The spinless Salpeter equation for a particle of mass 1 in a shifted logarithmic potential

In the continuum in three dimensions (ħ = c = 1), H = √(p² + 1) + V(r), with V = 2 ln(1 + r). Bound the lowest level E for ℓ = 0, 1 and 3. Gaps are relative to the kinetic energy, without the rest mass.

Bounds are rounded outwards (lower ones down, upper ones up). Gaps and other percentages come from the printed numbers.

Two local substitutes for the root give lower bounds. One is Herbst's inequality, which in the sector ℓ is |p| ≥ C/r with C = 2Γ(ℓ/2 + 1)²/Γ(ℓ/2 + ½)². It's applied after √(p² + 1) ≥ s|p| + √(1 − s²) for any s in [0, 1]. The other uses that the square root is operator monotone: for any φ(r), 1 + p² ≥ M = 1 + φ′ + (2ℓ + 2)φ/r − φ², so H ≥ V + √M if M ≥ 0. From above, the root lies below each tangent (1 + p² + μ²)/(2μ), which gives a Schrödinger operator, and Ritz's method can take it exactly in momentum space. All bounds are proved in interval arithmetic. Brackets show the gap to the best bound on the other side.

For ℓ = 0, where the kinetic energy is about 0.617 (uncertified):
- With C = 2/π and s = 0.73, V + 0.73C/r ≥ 1.7143, with its minimum at r ≈ 0.61, and the mass adds about 0.6834, so E ≥ 2.397 (93%).
- φ = r/√(0.04 + r²) gives M = 1 + 3/√(0.04 + r²) − r²/(0.04 + r²) − r²/(0.04 + r²)^(3/2) and E ≥ 2.770 (32%), tightest at r ≈ 0.74.
- φ = 0.3r/√(0.04 + r²) + 1.408r e^(−0.5r) gives M = 1 + 0.9/√(0.04 + r²) + 4.224e^(−0.5r) − 0.704r e^(−0.5r) − 0.09r²/(0.04 + r²) − 0.8448r²e^(−0.5r)/√(0.04 + r²) − 0.3r²/(0.04 + r²)^(3/2) − 1.982464r²e^(−r) and E ≥ 2.935 (5.4%), tightest at r ≈ 0.59 and 1.7.
- The best φ solves a Klein–Gordon problem: a validated node count shows 1 + p² ≥ max(2.945 − V, 0)², so E ≥ 2.945 (3.8%).
- The nonrelativistic tangent μ = 1 adds 1 to the level of p²/2 + V, at most 2.1604, so E ≤ 3.161 (35%).
- The tangent μ = 1.61 adds about 1.1156 to the level of p²/3.22 + V, at most 1.9142, so E ≤ 3.030 (14%).
- The radial function e^(−1.4r) has ⟨V⟩ ≈ 1.3752 and ⟨p²⟩ = 1.96, so Jensen's inequality would put its kinetic term below 1.7205. Its momentum density, ∝ p²/(p² + 1.96)⁴, gives about 1.6084, so E ≤ 2.984 (6.3%).
- Polynomials of 4, 6 and 8 terms times e^(−2r) give E ≤ 2.96835, 2.96833 and 2.96833 (1.0 s).
So 2.945 ≤ E ≤ 2.96833, a gap of 3.8%. The last Ritz step gained under 0.1% of that.

For ℓ = 1, where the kinetic energy is about 0.774 (uncertified):
- With C = π/2 and s = 0.81, V + 0.81C/r ≥ 2.6369, with its minimum at r ≈ 1.2, and the mass adds about 0.5864, so E ≥ 3.223 (49%).
- φ = 2.18r e^(−0.5r) gives M = 1 + 10.9e^(−0.5r) − 1.09r e^(−0.5r) − 4.7524r²e^(−r) and E ≥ 3.449 (19%), tightest at r ≈ 0 and 2.4.
- φ = 0.9r e^(−0.5r) + 0.95r/(0.5 + r) gives M = 1 + 4.75/(0.5 + r) + 4.5e^(−0.5r) − 0.45r e^(−0.5r) − 0.95r/(0.5 + r)² − 0.9025r²/(0.5 + r)² − 1.71r²e^(−0.5r)/(0.5 + r) − 0.81r²e^(−r) and E ≥ 3.565 (4.3%), tightest at r ≈ 1.6.
- The best φ gives E ≥ 3.586 (1.6%).
- The nonrelativistic tangent μ = 1 adds 1 to the level of p²/2 + V, at most 2.8430, so E ≤ 3.843 (33%).
- The tangent μ = 1.77 adds about 1.1675 to the level of p²/3.54 + V, at most 2.4846, so E ≤ 3.653 (8.7%).
- The radial function r e^(−1.6r) has ⟨V⟩ ≈ 1.8114 and ⟨p²⟩ = 2.56, so Jensen's inequality would put its kinetic term below 1.8868. Its momentum density, ∝ p⁴/(p² + 2.56)⁶, gives about 1.7964, so E ≤ 3.608 (2.8%).
- Polynomials of 4, 6 and 8 terms times r e^(−2.5r) give E ≤ 3.59873, 3.59864 and 3.59864 (1.1 s).
So 3.586 ≤ E ≤ 3.59864, a gap of 1.6%. The last Ritz step gained under 0.1% of that.

For ℓ = 3, where the kinetic energy is about 0.948 (uncertified):
- With C = 9π/8 and s = 0.85, V + 0.85C/r ≥ 3.6917, with its minimum at r ≈ 2.2, and the mass adds about 0.5268, so E ≥ 4.218 (23%).
- φ = 20/(10 + r) gives M = 1 + 160/(r(10 + r)) − 420/(10 + r)² and E ≥ 4.356 (8.9%), tightest at r ≈ 2.4.
- φ = 28.7/(10 + r) − 2.391e^(−0.5r) gives M = 1 + 229.6/(r(10 + r)) − 19.128e^(−0.5r)/r + 1.1955e^(−0.5r) − 852.39/(10 + r)² + 137.2434e^(−0.5r)/(10 + r) − 5.716881e^(−r) and E ≥ 4.4334 (0.71%), tightest at r ≈ 1.7 and 3.0.
- The best φ gives E ≥ 4.4350 (0.54%).
- The nonrelativistic tangent μ = 1 adds 1 to the level of p²/2 + V, at most 3.74474, so E ≤ 4.7448 (33%).
- The tangent μ = 1.94 adds about 1.22773 to the level of p²/3.88 + V, at most 3.25324, so E ≤ 4.4810 (4.9%).
- The radial function r³ e^(−1.7r) has ⟨V⟩ ≈ 2.53052 and ⟨p²⟩ = 2.89, so Jensen's inequality would put its kinetic term below 1.97231. Its momentum density, ∝ p⁸/(p² + 2.89)¹⁰, gives about 1.91442, so E ≤ 4.4450 (1.1%).
- Polynomials of 4, 6 and 8 terms times r³ e^(−2.5r) give E ≤ 4.440214, 4.440136 and 4.440136 (1.1 s).
So 4.4350 ≤ E ≤ 4.440136, a gap of 0.54%. The last Ritz step gained under 0.1% of that.

The step from ℓ = 0 to ℓ = 1 is therefore between 0.617 and 0.654.